Completing the square for H₄³⁺ as a tetrahedron

Nuclei 1–4 (charge 1) are 2.5 from the origin along (1,1,1), (1,−1,−1), (−1,1,−1) and (−1,−1,1). They are held fixed. An electron in ℝ³, at distances r₁, …, r₄ from them, has H = −½Δ − 1/r₁ − 1/r₂ − 1/r₃ − 1/r₄ in atomic units. We bound its ground energy E from below by an inequality that holds point by point.

Bounds are rounded outwards (lower ones down, upper ones up). Gaps, and the percentages of them closed, come from the printed numbers.

For any real vector field F, ‖∇ψ + Fψ‖² ≥ 0 shows that E is at least the infimum of W = V + ½div F − ½|F|², V being H's potential. With unit vectors uᵢ pointing away from the nuclei, div uᵢ = 2/rᵢ. So F = u₁ + u₂ + u₃ + u₄ cancels V exactly, but reaches |F| = 4 far away and proves only E ≥ −8.

The point group Td makes all 4 sites equivalent. The distances are
site | to 1 | to 2 | to 3 | to 4
1 | 0 | 4.08 | 4.08 | 4.08

Keep those cusps but let F = Σ fᵢuᵢ weaken with tᵢ = rᵢ/(rᵢ + 3). Then V + ½div F = Σ [(fᵢ − Zᵢ)/rᵢ + ½uᵢ·∇fᵢ], Zᵢ being the charges. Tuning the coefficients, and then searching among round ones nearby, gives
f₁ = 1 − 1.3t₁ − 2.7t₁² + t₁(t₂+t₃+t₄),
and the others by symmetry. Far away every t is 1, so Σ fᵢ = 4×0 = 0 and W = 0. At some nearer points, in floating point, with W from the two rounded columns before it:
point | all tᵢ | all fᵢ | V + ½div F | ½F² | W
centroid | 0.45 0.45 0.45 0.45 | 0.47 0.47 0.47 0.47 | −1.411 | 0.000 | −1.411
midway 1–2 | 0.40 0.40 0.54 0.54 | 0.63 0.63 0.24 0.24 | −1.264 | 0.075 | −1.339
3 beyond 1, seen from the centroid | 0.50 0.69 0.69 0.69 | 0.71 0.11 0.11 0.11 | −0.563 | 0.524 | −1.087
At a nucleus W stays finite, but can depend on the direction of approach: −1.25 ± 0.19 at 1. The lowest value that a search finds is −1.4493, at the distances 3.9, 3.9, 4.8, 1.2 from the nuclei. Points prove nothing between them, so interval arithmetic covers space, up to symmetry, with about 10000 boxes, and proves W ≥ −1.45 in all of them and beyond. Hence E ≥ −1.45.

W is concave in the coefficients, so tuning them is a convex problem. The proved floors below come from unrounded coefficients, tuned with a penalty on their size and a margin far away to spare boxes; the last column is the optimum without those, on sample points and uncertified. If ten million boxes give no proof, the penalty is raised, and the table counts only the last try. Gaps are measured from the top of −1.3823 ≤ E ≤ −1.3804, which 20 Sturmian shells give in 0.7 s.
terms in fᵢ | coefficients | E ≥ | gap/(−E) | boxes | time | optimum
tᵢ | 1 | −2.41 | 75% | 1000 | 0.5 s | −2.37
up to tᵢ² | 2 | −2.39 | 73% | 1000 | 0.6 s | −2.36
up to tᵢ⁴ | 4 | −1.56 | 13% | 9000 | 0.8 s | −1.55
up to tᵢ², tᵢtⱼ | 3 | −1.449 | 5.0% | 20000 | 0.7 s | −1.447
up to tᵢ³, tᵢtⱼ | 4 | −1.437 | 4.1% | 20000 | 0.8 s | −1.435
up to tᵢ⁴, tᵢtⱼ, tᵢ²tⱼ, tᵢtⱼ² | 7 | −1.428 | 3.4% | 60000 | 2.1 s | −1.427

From the optimum −2.36, two more powers of tᵢ close 83% of the gap, and the products tᵢtⱼ instead close 93%.